Bounds on the spin states of a dimer of σ-bonded four-orbital ions with seven electrons

The cluster has eight orbitals and seven electrons, with model parameters in eV:
- ion A: orbitals σ, a, b and c at ε = 0, with a, b and c raised by 0.5; U = 4, J = 0.8
- ion B: orbitals σ, a, b and c at ε = −2, with a, b and c raised by 0.5; U = 4, J = 0.8
Each atom has Σ εᵢnᵢ + U Σ nᵢ↑nᵢ↓, plus Kanamori's (U − 5J/2)nᵢnⱼ − 2J Sᵢ·Sⱼ + J(c†ᵢ↑c†ᵢ↓cⱼ↓cⱼ↑ + h.c.) for each pair of its orbitals. The hopping −t Σσ (c†ᵢσ cⱼσ + h.c.) has t = 0.8 for A(σ)–B(σ).

E(S) is this finite model's lowest energy with total spin S, measured from 8.9 eV, the rounded minimum without hopping. Which spin is lowest, and how much of the Hilbert space does a proof need?

Bounds are rounded outwards (lower ones down, upper ones up, after a tiny safety margin that can shift even round values). Differences and percentages come from the printed numbers, and those marked ≤ are rounded up.

Write n(s) for an atom with n electrons and spin s. The atomic multiplets used below are
- A: 2(1) at 2.6; 2(0) at 4.2; 3(3/2) at 5.8; 3(1/2) at 8.2; 4(1) at 14.157 and 16.043; 4(0) at 15.757 and 17.643
- B: 3(3/2) at 0.3; 3(1/2) at 2.7; 4(2) at 3.1; 4(1) at 6.3; 4(0) at 7.9; 5(3/2) at 12.3; 5(1/2) at 14.7

Sort the states of spin S into classes by the multiplet on each atom. If a state's parts have lengths xₖ, then ⟨H⟩ ≥ Σ fₖxₖ² − 2Σ τₖₗxₖxₗ, where fₖ is class k's atomic energy and τₖₗ, for l < k, is the norm of the hopping between two classes. So this comparison matrix's lowest eigenvalue bounds E(S) from below. H also conserves the parity of the electron count in each of {A(σ), B(σ)}, A(a), A(b), A(c), B(a), B(b) and B(c), so each parity sector can have its own matrix, and E(S) is at least the least of their bounds. Numerically a lowest state lies in (even, odd, odd, even, odd, odd, odd) for S = 1/2 and 7/2. There the matrix has 13 classes for S = 1/2 and one class for S = 7/2.

class | A B | f | τ to earlier rows, S = 1/2 | τ to earlier rows, S = 7/2 | x² at the bound, S = 1/2 | true weight
1 | 3(3/2) 4(2) | 0 | – | – | 0.956 | 0.957
2 | 3(3/2) 4(1) | 3.2 | – | no such state | 0.0005 | 0.0004
3 | 4(1) 3(3/2) | 5.557 | 0.782 to 1, 0.202 to 2 | no such state | 0.018 | 0.018
4 | 3(1/2) 4(1) | 5.6 | 0.571 to 3 | no such state | 0.001 | 0.001
5 | 2(1) 5(3/2) | 6 | 0.894 to 1, 0.231 to 2, 0.653 to 4 | no such state | 0.021 | 0.021
6 | 3(1/2) 4(0) | 7.2 | – | no such state | <10⁻⁵ | <10⁻⁵
7 | 4(1) 3(3/2) | 7.443 | 0.434 to 1, 0.112 to 2, 0.317 to 4 | no such state | 0.003 | 0.003
8 | 4(1) 3(1/2) | 7.957 | 0.808 to 2, 0.286 to 4, 0.495 to 6 | no such state | 0.00001 | <10⁻⁵
9 | 2(1) 5(1/2) | 8.4 | 0.924 to 2, 0.327 to 4, 0.566 to 6 | no such state | 0.00001 | <10⁻⁵
10 | 4(0) 3(1/2) | 9.557 | 0.857 to 4, 0.495 to 6 | no such state | <10⁻⁵ | <10⁻⁵
11 | 4(1) 3(1/2) | 9.843 | 0.448 to 2, 0.158 to 4, 0.274 to 6 | no such state | <10⁻⁵ | <10⁻⁵
12 | 2(0) 5(1/2) | 10 | 0.980 to 4, 0.566 to 6 | no such state | 0.00001 | <10⁻⁵
13 | 4(0) 3(1/2) | 11.443 | 0.475 to 4, 0.274 to 6 | no such state | <10⁻⁵ | <10⁻⁵

With their entries unrounded, the matrices' lowest eigenvalues are at least −0.2652 and −0.0001. Next, keep all states below a cut in f. Alone they give an upper bound. Keeping their coupling to the rest, whose own block is replaced by floors from its comparison matrix, gives a lower bound. For S = 1/2 the cuts keep 4, 8, 221 and 1326 of 2352 states. The last row is a verified diagonalization, and the others took 78 s in all.

method | E(1/2) | E(3/2) | E(5/2) | E(7/2)
classes by charge alone | ≥ −0.703 | ≥ −0.703 | ≥ −0.700 | ≥ −0.281
classes by multiplet | ≥ −0.266 | ≥ −0.221 | ≥ −0.137 | ≥ −0.001
classes by multiplet and parity | ≥ −0.266 | ≥ −0.221 | ≥ −0.137 | ≥ −0.001
cut at 1 eV | [−0.266, 0.001] | [−0.221, 0.001] | [−0.137, 0.001] | [−0.001, 0.001]
cut at 3 eV | [−0.266, 0.001] | [−0.221, 0.001] | [−0.137, 0.001] | [−0.001, 0.001]
cut at 6 eV | [−0.265, −0.109] | [−0.220, −0.088] | [−0.137, −0.053] | [−0.001, 0.001]
cut at 10 eV | [−0.265, −0.264] | [−0.220, −0.219] | [−0.137, −0.136] | [−0.001, 0.001]
all states | [−0.2648, −0.2647] | [−0.2194, −0.2193] | [−0.1366, −0.1365] | [−0.0001, 0.0001]

For S = 1/2 the multiplet bound in the sector shown misses the last row's upper end by 0.0005 eV, or 0.19% of |E(1/2)|, which measures the gain from hopping. Making the true state's couplings between classes all negative changes nothing, so the slack comes from its parts not attaining the norms and floors. The ground state is a doublet, and the quartet is 45.3 to 45.5 meV higher. Given its upper bound, the rows down to classes by multiplet already exclude the other spins shown. Successive intervals from S = 1/2 are in the ratio 1 : 1.82 : 3.01, where a Heisenberg coupling gives 1 : 5/3 : 7/3 and pure double exchange gives equal ones.

With every hopping scaled, the bound by multiplet and parity and a numerical eigenvector give these brackets.

factor | E(1/2) | E(3/2) | E(5/2) | E(7/2) | width/|E(1/2)|
0.25 | [−0.01679, −0.01678] | [−0.01346, −0.01345] | [−0.00789, −0.00788] | [−0.00001, 0.00001] | ≤0.06%
0.5 | [−0.06695, −0.06693] | [−0.05409, −0.05405] | [−0.03206, −0.03205] | [−0.00001, 0.00001] | ≤0.03%
1.5 | [−0.5878, −0.5837] | [−0.515, −0.500] | [−0.33727, −0.33726] | [−0.06205, −0.06204] | 0.70%
2 | [−1.027, −1.007] | [−0.960, −0.895] | [−0.66208, −0.66207] | [−0.38680, −0.38679] | 2.0%